Order of two Bloch levels at X in a face-centred cubic lattice with space group Fd3̄m

A particle in the infinite continuum has H = −∇² + V, with

V = −C₁
C₁ = sin(x + y) sin z + cos(x − y) cos z

Lengths are in units of a/2π and energies of (2πħ/a)²/2m, for a cube of side a. Reciprocal vectors G = (h, j, l) have integer entries that are all even or all odd, and |G|² = h² + j² + l².

At Bloch vector k = (1, 0, 0), sector A is even under (x, y, z) → (x + π/2, −z, y + π/2), and odd under (−x + π/2, −y + π/2, z). Sector B is even under (x, −z + π/2, −y + π/2), and odd under (−x + π/2, −z + π/2, y). Bound their lowest levels, E_A and E_B, and Δ = E_B − E_A.

Bounds are rounded outwards (lower ones down, upper ones up). Percentages, and bounds on Δ for this V, come from the printed numbers.

Term by term V ≥ −(1×2) = −2, and subdividing the cell proves V ≥ v = −1.42.

Sector A has symmetrized waves of kinetic energy 2, 5, 6, …, of which seven are needed.

function | kinetic energy t | mean square
f₁ = cos(y + z) − sin(y − z) | 2 | 1
f₂ = cos x cos 2y + sin x cos 2y + cos x cos 2z − sin x cos 2z | 5 | 1
f₃ = cos 2x cos(y + z) + cos 2x sin(y − z) | 6 | 1/2
f₄ = sin x sin(2y + 2z) − cos x sin(2y − 2z) | 9 | 1/2
f₅ = sin(3y + z) + cos(3y − z) − sin(y + 3z) + cos(y − 3z) | 10 | 2
f₆ = [sin(3y + z) + cos(3y − z) + sin(y + 3z) − cos(y − 3z)] sin 2x | 14 | 1
f₇ = [sin(3y + z) − cos(3y − z) − sin(y + 3z) − cos(y − 3z)] cos 2x | 14 | 1

C₁f₁ = (1/2) f₂ + (1/2) f₄
Vf₁ = −0.5 f₂ − 0.5 f₄
C₁f₂ = (1/2) f₁ + (1/2) f₃ + (1/4) f₅ + (1/4) f₆ − (1/4) f₇
Vf₂ = −0.5 f₁ − 0.5 f₃ − 0.25 f₅ − 0.25 f₆ + 0.25 f₇

So f₁ has energy θ = 2, and squared couplings (after normalization) w₂ = 0.5² = 0.25 and w₄ = 0.5²/2 = 0.125. Orthogonal to f₁ and f₂, H ≥ t + v ≥ 6 − 1.42 = 4.58. So E = 1.895 is a lower bound if the Schur complement of H − E on f₁ and f₂ is nonnegative. Each other function lowers that by at most the product of its couplings over t + v − E, which leaves [[a, b], [b, c]], with
a = 0.105 − 0.125/5.685 ≥ 0.083
c = 3.105 − 0.125/2.685 − 0.125/6.685 − 0.125/10.685 ≥ 3.028
b = −0.5
As a > 0 and ac ≥ b², E_A ≥ 1.895. From above, f₁ + u f₂ has energy (2 − u + 5 u²)/(1 + u²), and u = 0.16 gives E_A ≤ 1.919.

Sector B starts at t = 1, 2, 5, …, of which six are needed.

function | t | mean square
g₁ = cos x − sin x | 1 | 1
g₂ = sin(y + z) − cos(y − z) | 2 | 1
g₃ = cos x sin 2y − sin x sin 2y + cos x sin 2z − sin x sin 2z | 5 | 1
g₄ = sin 2x sin(y + z) − sin 2x cos(y − z) | 6 | 1/2
g₅ = cos 2x sin(y + z) + cos 2x cos(y − z) | 6 | 1/2
g₆ = sin x cos(2y + 2z) + cos x cos(2y − 2z) | 9 | 1/2

C₁g₁ = −(1/2) g₂ + (1/2) g₄ + (1/2) g₅
Vg₁ = 0.5 g₂ − 0.5 g₄ − 0.5 g₅
C₁g₂ = −(1/2) g₁ + (1/2) g₃ − (1/2) g₆
Vg₂ = 0.5 g₁ − 0.5 g₃ + 0.5 g₆

Here θ = 1, and w₂ = 0.5² = 0.25, w₄ = 0.5²/2 = 0.125 and w₅ = 0.5²/2 = 0.125. Keeping g₁ and g₂, with E = 0.721 below 5 − 1.42:
a = 0.279 − 0.25/3.859 ≥ 0.2142
c = 1.279 − 0.25/2.859 − 0.125/6.859 ≥ 1.1733
b = 0.5
As a > 0 and ac ≥ b², E_B ≥ 0.721. From above, g₁ + u g₂ has energy (1 + u + 2 u²)/(1 + u²), and u = −0.41 gives E_B ≤ 0.793.

So far −1.198 ≤ Δ ≤ −1.102, which already puts B lower. Now let P project on a sector's n functions of least kinetic energy, listed above or not. Ritz's upper bound ignores the rest. Schur's lower bound keeps the couplings to them, but lowers V to −1.42 among them. Aronszajn's lowers W = V + 1.42 ≥ 0 to WP(PWP)⁻¹PW, and also bounds the second level, which Temple's inequality needs.

sector | n | Ritz (upper) | Schur | Aronszajn | Temple | (upper − best lower)/splitting | time
A | 1 | 2.00 | 1.83 | 1.85 | 1.80 | 13% | 4 ms
A | 3 | 1.919 | 1.896 | 1.896 | 1.876 | 2.0% | 4 ms
A | 8 | 1.900415 | 1.900383 | 1.900383 | 1.900250 | 0.0028% | 4 ms
A | 19 | 1.90038614 | 1.90038602 | 1.90038602 | 1.90038514 | 1.0×10⁻⁵% | 5 ms
B | 1 | 1.00 | 0.22 | 0.35 | −0.57 | 56% | 5 ms
B | 3 | 0.784 | 0.726 | 0.729 | 0.608 | 4.7% | 4 ms
B | 8 | 0.74080 | 0.74050 | 0.74051 | 0.73844 | 0.025% | 4 ms
B | 18 | 0.7405352 | 0.7405337 | 0.7405337 | 0.7405141 | 0.00013% | 5 ms

Hence −1.15985244 ≤ Δ ≤ −1.15985082, and B is lower. Among all the levels at this k (uncertified), E_A is shared by bands 3 and 4 and E_B is shared by bands 1 and 2.

First-order perturbation theory gives Δ = −1. Second order gives 2 − 0.25/3 − 0.125/7 ≈ 1.8988 for A, which is provably too low, by about 0.14% of |Δ|. For B it gives 1 − 0.25/1 − 0.25/5 ≈ 0.7000, which is provably too low, by about 3.5% of |Δ|.

With λV in place of V, the two unrounded second-order sums predict Δ ≈ −1 − 0.1988 λ².

λ | predicted | certified Δ
−1 | −1.20 | [−1.16, −1.15]
0.25 | −1.01 | [−1.02, −1.01]
0.5 | −1.05 | [−1.05, −1.04]
1 | −1.20 | [−1.16, −1.15]
2 | −1.80 | [−1.45, −1.44]
4 | −4.18 | [−1.98, −1.97]